The order of the low levels of two electrons on charges 3/2, 1/2 and 3/2 (isosceles triangle with apex angle 120°, R = 1.25 bohr)

Two electrons move in the continuum around fixed point charges: X(1) and X(3) are each a distance R from X(2), at an angle of 120°, where R = 1.25. In atomic units Ĥ = h₁ + h₂ + 1/r₁₂, with h = −∇²/2 − (3/2)/r_X(1) − (1/2)/r_X(2) − (3/2)/r_X(3). Energies omit the Coulomb energy among the centres, 2·(3/4)/1.25 + (9/4)/2.165 ≈ 2.239. The point group is C2v, with X(1) at (0, 1.08, −0.09), X(2) at (0, 0, 0.54) and X(3) at (0, −1.08, −0.09). Levels are numbered 1¹A₁, 2¹A₁, … in each sector. How much of their order can be proved?

Bounds are rounded outwards (lower ones down, upper ones up). Gaps come from the printed numbers.

The states of h below −0.315 are counted by the eigenvalues above 1 of its Birman–Schwinger kernel. Expanding that in 1518 Sturmians, with a bound on the rest, shows that eigenvalue number 30 is at most 0.959, so there are only 29: 12×a₁ + 7×b₂ + 7×b₁ + 3×a₂. Gaussian orbitals |i⟩ approximate those, and 3×a₁ + 2×b₂ + a₂ + b₁ more allow for correlation. Bounds on their residuals prove h ≥ Σ eᵢ|i⟩⟨i| − 0.315(1 − P), where P projects on all 36. These are the main ones used below, with their radius about the centre of charge, their mean inverse distance from each kind of centre (which shows where they sit) and their e:

orbital | √⟨r²⟩ | ⟨1/r_X(1)⟩ | ⟨1/r_X(2)⟩ | e
1a₁ | 1.26 | 1.01 | 0.99 | −2.4361
1b₂ | 1.53 | 1.09 | 0.72 | −1.9333
2a₁ | 2.08 | 0.55 | 0.71 | −1.1623
1b₁ | 2.18 | 0.52 | 0.57 | −1.1145
3a₁ | 3.0 | 0.44 | 0.50 | −0.9152
4a₁ | 2.6 | 0.55 | 0.48 | −0.8336
2b₂ | 3.7 | 0.39 | 0.35 | −0.7281
3b₂ | 3.2 | 0.40 | 0.39 | −0.7013
1a₂ | 3.2 | 0.40 | 0.38 | −0.6963

Without repulsion a configuration has its bare energy, the sum of its e. A state with an electron outside P is only known to lie above −2.4361 − 0.315 = −2.7511, a ceiling on every bound from these orbitals. Bazley's projection restores part of the repulsion: by Cauchy–Schwarz, 1/r₁₂ is at least the operator that is (Q r₁₂ Q)⁻¹ on a set Q of configurations and 0 elsewhere, so that replacement lowers every level. Here Q holds all 1296 products, and the true Ĥ in the same space gives upper bounds (20 s). Each gap is relative to the level's distance below the one-electron ion at −2.435.

level | leading configuration (uncertified) | its bare energy | lower | upper | gap
1¹A₁ | (1a₁)² 93% | −2.4361 − 2.4361 = −4.8722 | −4.185 | −4.160 | 1.4%
1³B₂ | 1a₁ 1b₂ 99% | −2.4361 − 1.9333 = −4.3694 | −3.896 | −3.888 | 0.55%
1¹B₂ | 1a₁ 1b₂ 92% | −2.4361 − 1.9333 = −4.3694 | −3.533 | −3.469 | 6.2%
2¹A₁ | (1b₂)² 78% | −1.9333 − 1.9333 = −3.8666 | −3.219 | −3.178 | 5.5%
1³A₁ | 1a₁ 2a₁ 95% | −2.4361 − 1.1623 = −3.5984 | −3.152 | −3.142 | 1.4%
1³B₁ | 1a₁ 1b₁ 95% | −2.4361 − 1.1145 = −3.5506 | −3.118 | −3.109 | 1.3%
3¹A₁ | 1a₁ 2a₁ 81% | −2.4361 − 1.1623 = −3.5984 | −3.083 | −3.059 | 3.8%
1¹B₁ | 1a₁ 1b₁ 88% | −2.4361 − 1.1145 = −3.5506 | −3.065 | −3.045 | 3.3%
2³A₁ | 1a₁ 3a₁ 89% | −2.4361 − 0.9152 = −3.3513 | −3.009 | −3.003 | 1.1%
4¹A₁ | 1a₁ 3a₁ 78% | −2.4361 − 0.9152 = −3.3513 | −2.975 | −2.959 | 3.1%
3³A₁ | 1a₁ 4a₁ 81% | −2.4361 − 0.8336 = −3.2697 | −2.878 | −2.861 | 4.0%
2³B₂ | 1a₁ 2b₂ 87% | −2.4361 − 0.7281 = −3.1642 | −2.874 | −2.868 | 1.4%
2¹B₂ | 1a₁ 2b₂ 80% | −2.4361 − 0.7281 = −3.1642 | −2.860 | −2.846 | 3.4%
5¹A₁ | 1a₁ 4a₁ 53% | −2.4361 − 0.8336 = −3.2697 | −2.835 | −2.804 | 8.4%
3¹B₂ | 1a₁ 3b₂ 78% | −2.4361 − 0.7013 = −3.1374 | −2.824 | −2.814 | 2.6%
1¹A₂ | 1a₁ 1a₂ 80% | −2.4361 − 0.6963 = −3.1324 | −2.818 | −2.809 | 2.4%
3³B₂ | 1a₁ 3b₂ 79% | −2.4361 − 0.7013 = −3.1374 | −2.818 | −2.808 | 2.7%
1³A₂ | 1a₁ 1a₂ 84% | −2.4361 − 0.6963 = −3.1324 | −2.814 | −2.804 | 2.7%

The same calculation puts every other level at −2.769 or above, so exactly 10·1 + 8·3 = 34 states lie lower, counting each level's spin and spatial degeneracy. The proved order is 1¹A₁ < 1³B₂ < 1¹B₂ < 2¹A₁ < 1³A₁ < 1³B₁ < {3¹A₁, 1¹B₁} < 2³A₁ < 4¹A₁ < {3³A₁, 2³B₂} < 2¹B₂ < {5¹A₁, 3¹B₂, 1¹A₂, 3³B₂, 1³A₂}, with overlapping enclosures in braces. Repulsion puts 2¹B₂ below 5¹A₁, although 1a₁ 2b₂ starts 0.1055 above 1a₁ 4a₁.

Separate Temple–Lehmann bounds with correlated Gaussians narrow 1¹A₁ to [−4.16312626, −4.16312272], 1³B₂ to [−3.88958113, −3.88957901] and 1¹B₂ to [−3.4794634, −3.4794511].

Where one configuration makes up at least half of both a triplet and a singlet of the same symmetry, the best of these enclosures test Hund's rule. The means are those of the pure configuration in each spin:

configuration | levels | ⟨r₁₂⟩ | ⟨1/r₁₂⟩ | singlet − triplet | lower level
1a₁ 1b₂ | 1³B₂, 1¹B₂ | 2.27, 1.33 | 0.495, 1.01 | [0.41011561, 0.41013003] | triplet
1a₁ 2a₁ | 1³A₁, 3¹A₁ | 2.40, 2.10 | 0.486, 0.625 | [0.059, 0.093] | triplet
1a₁ 1b₁ | 1³B₁, 1¹B₁ | 2.47, 2.20 | 0.472, 0.586 | [0.044, 0.073] | triplet
1a₁ 3a₁ | 2³A₁, 4¹A₁ | 3.05, 2.97 | 0.388, 0.478 | [0.028, 0.050] | triplet
1a₁ 4a₁ | 3³A₁, 5¹A₁ | 2.70, 2.65 | 0.442, 0.518 | [0.026, 0.074] | triplet
1a₁ 2b₂ | 2³B₂, 2¹B₂ | 3.64, 3.62 | 0.328, 0.367 | [0.008, 0.028] | triplet
1a₁ 3b₂ | 3³B₂, 3¹B₂ | 3.21, 3.19 | 0.372, 0.401 | [−0.016, 0.004] | undecided
1a₁ 1a₂ | 1³A₂, 1¹A₂ | 3.18, 3.16 | 0.374, 0.400 | [−0.014, 0.005] | undecided